Order of two Bloch levels at Γ in a hexagonal lattice with space group P6₃cm

A particle in the infinite continuum has H = −∇² + V, with

V = −0.5 C₁ + C₂ + 0.6 C₃
C₁ = cos x + cos y + cos(x − y)
C₂ = sin 2z
C₃ = [sin(2x − y) − sin(x − 2y) − sin(x + y)] sin z

The coordinates are the phases bᵢ·r of the cell's reciprocal basis, so ∇² = ∂x² + ∂x∂y + ∂y² + 0.5∂z², with energies in units of ħ²b₁²/2m. Reciprocal vectors G = (h, j, l) have integer entries, and |G|² = h² + hj + j² + 0.5l².

At Bloch vector k = (0, 0, 0), sector A is even under (x, y, z) → (−x, −x + y, z) and (−y, −x, z + π). Sector B is even under (−y, −x, z + π), and odd under (−x, −x + y, z). Bound their lowest levels, E_A and E_B, and Δ = E_B − E_A.

Bounds are rounded outwards (lower ones down, upper ones up). Percentages, and bounds on Δ for this V, come from the printed numbers.

Term by term V ≥ −(0.5×3 + 1×1 + 0.6×3) = −4.3, and subdividing the cell proves V ≥ v = −2.51.

Sector A has symmetrized waves of kinetic energy 0, 1, 2, …, of which eight are needed.

function | kinetic energy t | mean square
f₁ = 1 | 0 | 1
f₂ = cos x + cos y + cos(x − y) | 1 | 3/2
f₃ = sin 2z | 2 | 1/2
f₄ = cos(2x − y) + cos(x − 2y) + cos(x + y) | 3 | 3/2
f₅ = [cos x + cos y + cos(x − y)] sin 2z | 3 | 3/4
f₆ = [sin(2x − y) − sin(x − 2y) − sin(x + y)] sin z | 3.5 | 3/4
f₇ = cos 2x + cos 2y + cos(2x − 2y) | 4 | 3/2
f₈ = [sin(3x − 2y) + sin(3x − y) − sin(2x − 3y) − sin(2x + y) − sin(x − 3y) − sin(x + 2y)] sin z | 7.5 | 3/2

C₁f₁ = f₂
C₂f₁ = f₃
C₃f₁ = f₆
Vf₁ = −0.5 f₂ + f₃ + 0.6 f₆
C₁f₂ = (3/2) f₁ + f₂ + f₄ + (1/2) f₇
C₂f₂ = f₅
C₃f₂ = (1/2) f₈
Vf₂ = −0.75 f₁ − 0.5 f₂ − 0.5 f₄ + f₅ − 0.25 f₇ + 0.3 f₈

So f₁ has energy θ = 0, and squared couplings (after normalization) w₂ = 0.5²×(3/2) = 0.375, w₃ = 1²/2 = 0.5 and w₆ = 0.6²×(3/4) = 0.27. Orthogonal to f₁ and f₂, H ≥ t + v ≥ 2 − 2.51 = −0.51. So E = −1.19 is a lower bound if the Schur complement of H − E on f₁ and f₂ is nonnegative. Each other function lowers that by at most the product of its couplings over t + v − E, which leaves [[a, b], [b, c]], with
a = 1.19 − 0.5/0.68 − 0.27/2.18 ≥ 0.33
c = 2.535 − 1.125/1.68 − 0.09375/2.68 − 0.135/6.18 ≥ 1.808
b = −0.75
As a > 0 and ac ≥ b², E_A ≥ −1.19. From above, f₁ + u f₂ has energy (−1.5 u + 0.75 u²)/(1 + 1.5 u²), and u = 0.55 gives E_A ≤ −0.41.

Sector B starts at t = 1, 3, 3, …, of which eight are needed.

function | t | mean square
g₁ = sin x − sin y − sin(x − y) | 1 | 3/2
g₂ = [sin x − sin y − sin(x − y)] sin 2z | 3 | 3/4
g₃ = sin 2x − sin 2y − sin(2x − 2y) | 4 | 3/2
g₄ = [sin 2x − sin 2y − sin(2x − 2y)] sin 2z | 6 | 3/4
g₅ = [cos(3x − 2y) − cos(3x − y) − cos(2x − 3y) + cos(2x + y) + cos(x − 3y) − cos(x + 2y)] cos z | 7.5 | 3/2
g₆ = [cos(3x − 2y) − cos(3x − y) − cos(2x − 3y) + cos(2x + y) + cos(x − 3y) − cos(x + 2y)] sin z | 7.5 | 3/2
g₇ = [sin x − sin y − sin(x − y)] cos 4z | 9 | 3/4
g₈ = [cos(3x − 2y) − cos(3x − y) − cos(2x − 3y) + cos(2x + y) + cos(x − 3y) − cos(x + 2y)] cos 3z | 11.5 | 3/2

C₁g₁ = −g₁ + (1/2) g₃
C₂g₁ = g₂
C₃g₁ = (1/2) g₆
Vg₁ = 0.5 g₁ + g₂ − 0.25 g₃ + 0.3 g₆
C₁g₂ = −g₂ + (1/2) g₄
C₂g₂ = (1/2) g₁ − (1/2) g₇
C₃g₂ = (1/4) g₅ − (1/4) g₈
Vg₂ = 0.5 g₁ + 0.5 g₂ − 0.25 g₄ + 0.15 g₅ − 0.5 g₇ − 0.15 g₈

Here θ = 1 + 0.5 = 1.5, and w₂ = 1²/2 = 0.5, w₃ = 0.25² = 0.0625 and w₆ = 0.3² = 0.09. Keeping g₁ and g₂, with E = 0.48 below 3 − 2.51:
a = 1.02 − 0.0625/1.01 − 0.09/4.51 ≥ 0.938
c = 1.51 − 0.03125/3.01 − 0.0225/4.51 − 0.125/6.01 − 0.0225/8.51 ≥ 1.471
b = 0.5
As a > 0 and ac ≥ b², E_B ≥ 0.48. From above, g₁ + u g₂ has energy (1.5 + u + 1.75 u²)/(1 + 0.5 u²), and u = −0.45 gives E_B ≤ 1.28.

So far 0.89 ≤ Δ ≤ 2.47, which already puts A lower. Now let P project on a sector's n functions of least kinetic energy, listed above or not. Ritz's upper bound ignores the rest. Schur's lower bound keeps the couplings to them, but lowers V to −2.51 among them. Aronszajn's lowers W = V + 2.51 ≥ 0 to WP(PWP)⁻¹PW, and also bounds the second level, which Temple's inequality needs.

sector | n | Ritz (upper) | Schur | Aronszajn | Temple | (upper − best lower)/splitting | time
A | 1 | 0.00 | −1.80 | −1.61 | no bound | 83% | 3 ms
A | 4 | −0.55 | −0.94 | −0.83 | −1.32 | 14% | 3 ms
A | 9 | −0.695 | −0.729 | −0.724 | −0.806 | 1.5% | 4 ms
A | 21 | −0.7134 | −0.7158 | −0.7156 | −0.7279 | 0.11% | 5 ms
A | 48 | −0.715233 | −0.715258 | −0.715258 | −0.715546 | 0.0013% | 8 ms
B | 1 | 1.50 | 0.11 | 0.24 | no bound | 65% | 3 ms
B | 3 | 1.28 | 1.10 | 1.10 | 0.80 | 9.3% | 3 ms
B | 7 | 1.251 | 1.217 | 1.218 | 1.187 | 1.7% | 4 ms
B | 16 | 1.2310 | 1.2294 | 1.2295 | 1.2252 | 0.077% | 4 ms
B | 37 | 1.229841 | 1.229828 | 1.229829 | 1.229753 | 0.00062% | 6 ms

Hence 1.945062 ≤ Δ ≤ 1.945099, and A is lower. Among all the levels at this k (uncertified), E_A is band 1 and E_B is band 14.

First-order perturbation theory gives Δ = 1.5. Second order gives 0 − 0.375/1 − 0.5/2 − 0.27/3.5 ≈ −0.70214 for A, which is provably too high, by about 0.67% of |Δ|. For B it gives 1.5 − 0.5/2 − 0.0625/3 − 0.09/6.5 ≈ 1.21532, which is provably too low, by about 0.75% of |Δ|.

By Hellmann–Feynman, ⟨C⟩ is a level's slope in that term's amplitude. Every term has mean 0 in f₁. The means in the converged states are uncertified, and the last column is proved.

term | mean in state A | in g₁ | in state B | Δ without the term
C₁ | 1.55 | −1 | −0.88 | [1.06, 1.07]
C₂ | −0.42 | 0 | −0.42 | [1.94, 1.95]
C₃ | −0.15 | 0 | −0.06 | [1.91, 1.92]